Positive operators on three qubits: is (A + B)² ≥ A²?

X, Y, Z are Pauli matrices, and a string is a product of them. Show that A and B are nonnegative, and decide whether (A + B)² ≥ A², as it would be for numbers.
  (a) A = 5 + X₃ − 4Z₁X₃; B = 6 − 3X₁ + X₂ − 4Z₁Z₃
  (b) A = 2 + X₃ − Z₁X₃; B = 8 + 2X₁ − 4X₂ + 3Z₁Z₃
  (c) A = 5 + X₃ + 4Z₁X₃; B = 8 + X₁ − 3X₂ − 4Z₁Z₃
  (d) A = 6 − 4X₃ − 2Z₁X₃; B = 5 − X₁ − X₂ − 3Z₁Z₃

Bounds are rounded outwards (lower ones down, upper ones up).

(a) A sum Σ aP of mutually anticommuting strings squares to Σ a², so it is at least −√(Σ a²). Splitting the terms into such groups,
  X₃ − 4Z₁X₃ ≥ −5 (term by term)
and A ≥ 0. Likewise
  −3X₁ − 4Z₁Z₃ ≥ −√(9 + 16) = −5
  X₂ ≥ −1
and B ≥ 0. If A and B commuted, that would settle it. But AB − BA = 8iZ₁Y₃ + 24iY₁X₃ − 32iY₃.

Anticommuting pairs drop out of the symmetric product: AB + BA = 60 − 6X₁X₃ + 2X₂X₃ + 12X₃ − 8Z₁X₂X₃ − 48Z₁X₃ − 30X₁ + 10X₂ − 40Z₁Z₃, and B² = 62 − 6X₁X₂ − 36X₁ − 8Z₁X₂Z₃ + 12X₂ − 48Z₁Z₃. The question is whether M = (A + B)² − A² = AB + BA + B² = 122 + 2H is nonnegative, where H = −3X₁X₃ + X₂X₃ + 6X₃ − 4Z₁X₂X₃ − 24Z₁X₃ − 33X₁ + 11X₂ − 44Z₁Z₃ − 3X₁X₂ − 4Z₁X₂Z₃.

Take these blocks side by side (unnormalized, with Z = 1 on ↑):
  |↑↓⟩ − |↓↑⟩ + 4|↓↓⟩ on sites 1 and 3, with ⟨X₁⟩ = ⟨Z₁X₃⟩ = 4/9, ⟨X₃⟩ = −4/9, ⟨X₁X₃⟩ = −1/9, ⟨Z₁Z₃⟩ = 7/9
  |↑⟩ − |↓⟩ on site 2, with ⟨X₂⟩ = −1
A term's mean is the product of its parts' means in the blocks. This gives ⟨H⟩ = −3·(−1/9) + (−1)·(−4/9) + 6·(−4/9) − 4·(4/9)·(−1) − 24·(4/9) − 33·(4/9) + 11·(−1) − 44·(7/9) − 3·(4/9)·(−1) − 4·(7/9)·(−1) = −596/9 ≤ −66.2222. Then ⟨M⟩ = 122 + 2·(−596/9) = −94/9 ≤ −10.4444, so the inequality is false. M's least eigenvalue (uncertified) is about −10.984.

(b) Grouping the terms,
  X₃ − Z₁X₃ ≥ −2 (term by term)
and A ≥ 0. Likewise
  2X₁ + 3Z₁Z₃ ≥ −√(4 + 9) = −√13
  −4X₂ ≥ −4
and B ≥ 4 − √13 ≥ 0.39. But AB − BA = −6iZ₁Y₃ − 4iY₁X₃ + 6iY₃.

Now AB + BA = 32 + 4X₁X₃ − 8X₂X₃ + 16X₃ + 8Z₁X₂X₃ − 16Z₁X₃ + 8X₁ − 16X₂ + 12Z₁Z₃, and B² = 93 − 16X₁X₂ + 32X₁ − 24Z₁X₂Z₃ − 64X₂ + 48Z₁Z₃. The question is whether M = AB + BA + B² = 125 + 4H is nonnegative, where H = X₁X₃ − 2X₂X₃ + 4X₃ + 2Z₁X₂X₃ − 4Z₁X₃ + 10X₁ − 20X₂ + 15Z₁Z₃ − 4X₁X₂ − 6Z₁X₂Z₃.

Take these blocks side by side:
  |↑↑⟩ − |↑↓⟩ − 4|↓↑⟩ + |↓↓⟩ on sites 1 and 3, with ⟨X₁⟩ = ⟨X₃⟩ = −10/19, ⟨X₁X₃⟩ = 10/19, ⟨Z₁X₃⟩ = 6/19, ⟨Z₁Z₃⟩ = −15/19
  |↑⟩ + |↓⟩ on site 2, with ⟨X₂⟩ = 1
This gives ⟨H⟩ = 10/19 − 2·(−10/19) + 4·(−10/19) + 2·(6/19) − 4·(6/19) + 10·(−10/19) − 20 + 15·(−15/19) − 4·(−10/19) − 6·(−15/19) = −597/19 ≤ −31.4210. Then ⟨M⟩ = 125 + 4·(−597/19) = −13/19 ≤ −0.6842, so the inequality is false. M's least eigenvalue is about −0.785.

(c) Grouping the terms,
  X₃ + 4Z₁X₃ ≥ −5 (term by term)
and A ≥ 0. Likewise
  X₁ − 4Z₁Z₃ ≥ −√(1 + 16) = −√17
  −3X₂ ≥ −3
and B ≥ 5 − √17 ≥ 0.87. But AB − BA = 8iZ₁Y₃ + 8iY₁X₃ + 32iY₃.

Now AB + BA = 80 + 2X₁X₃ − 6X₂X₃ + 16X₃ − 24Z₁X₂X₃ + 64Z₁X₃ + 10X₁ − 30X₂ − 40Z₁Z₃, and B² = 90 − 6X₁X₂ + 16X₁ + 24Z₁X₂Z₃ − 48X₂ − 64Z₁Z₃. The question is whether M = AB + BA + B² = 170 + 2H is nonnegative, where H = X₁X₃ − 3X₂X₃ + 8X₃ − 12Z₁X₂X₃ + 32Z₁X₃ + 13X₁ − 39X₂ − 52Z₁Z₃ − 3X₁X₂ + 12Z₁X₂Z₃.

Take these blocks side by side:
  7|↑↑⟩ − 2|↑↓⟩ − |↓↑⟩ on sites 1 and 3, with ⟨X₁⟩ = −7/27, ⟨X₃⟩ = ⟨Z₁X₃⟩ = −14/27, ⟨X₁X₃⟩ = 2/27, ⟨Z₁Z₃⟩ = 22/27
  |↑⟩ + |↓⟩ on site 2, with ⟨X₂⟩ = 1
This gives ⟨H⟩ = 2/27 − 3·(−14/27) + 8·(−14/27) − 12·(−14/27) + 32·(−14/27) + 13·(−7/27) − 39 − 52·(22/27) − 3·(−7/27) + 12·(22/27) = −2351/27 ≤ −87.0740. Then ⟨M⟩ = 170 + 2·(−2351/27) = −112/27 ≤ −4.1481, so the inequality is false. M's least eigenvalue is about −4.333.

(d) Grouping the terms,
  −4X₃ − 2Z₁X₃ ≥ −6 (term by term)
and A ≥ 0. Likewise
  −X₁ − 3Z₁Z₃ ≥ −√(1 + 9) = −√10
  −X₂ ≥ −1
and B ≥ 4 − √10 ≥ 0.83. But AB − BA = −24iZ₁Y₃ + 4iY₁X₃ − 12iY₃.

Now AB + BA = 60 + 8X₁X₃ + 8X₂X₃ − 40X₃ + 4Z₁X₂X₃ − 20Z₁X₃ − 12X₁ − 12X₂ − 36Z₁Z₃, and B² = 36 + 2X₁X₂ − 10X₁ + 6Z₁X₂Z₃ − 10X₂ − 30Z₁Z₃. The question is whether M = AB + BA + B² = 96 + 2H is nonnegative, where H = 4X₁X₃ + 4X₂X₃ − 20X₃ + 2Z₁X₂X₃ − 10Z₁X₃ − 11X₁ − 11X₂ − 33Z₁Z₃ + X₁X₂ + 3Z₁X₂Z₃.

Take these blocks side by side:
  7|↑⟩ + |↓⟩ on site 1, with ⟨X₁⟩ = 7/25, ⟨Z₁⟩ = 24/25
  |↑⟩ + |↓⟩ on site 2, with ⟨X₂⟩ = 1
  3|↑⟩ + |↓⟩ on site 3, with ⟨X₃⟩ = 3/5, ⟨Z₃⟩ = 4/5
This gives ⟨H⟩ = 4·(7/25)·(3/5) + 4·(3/5) − 20·(3/5) + 2·(24/25)·(3/5) − 10·(24/25)·(3/5) − 11·(7/25) − 11 − 33·(24/25)·(4/5) + 7/25 + 3·(24/25)·(4/5) = −50.376. Then ⟨M⟩ = 96 + 2·(−50.376) = −4.752, so the inequality is false. M's least eigenvalue is about −4.789.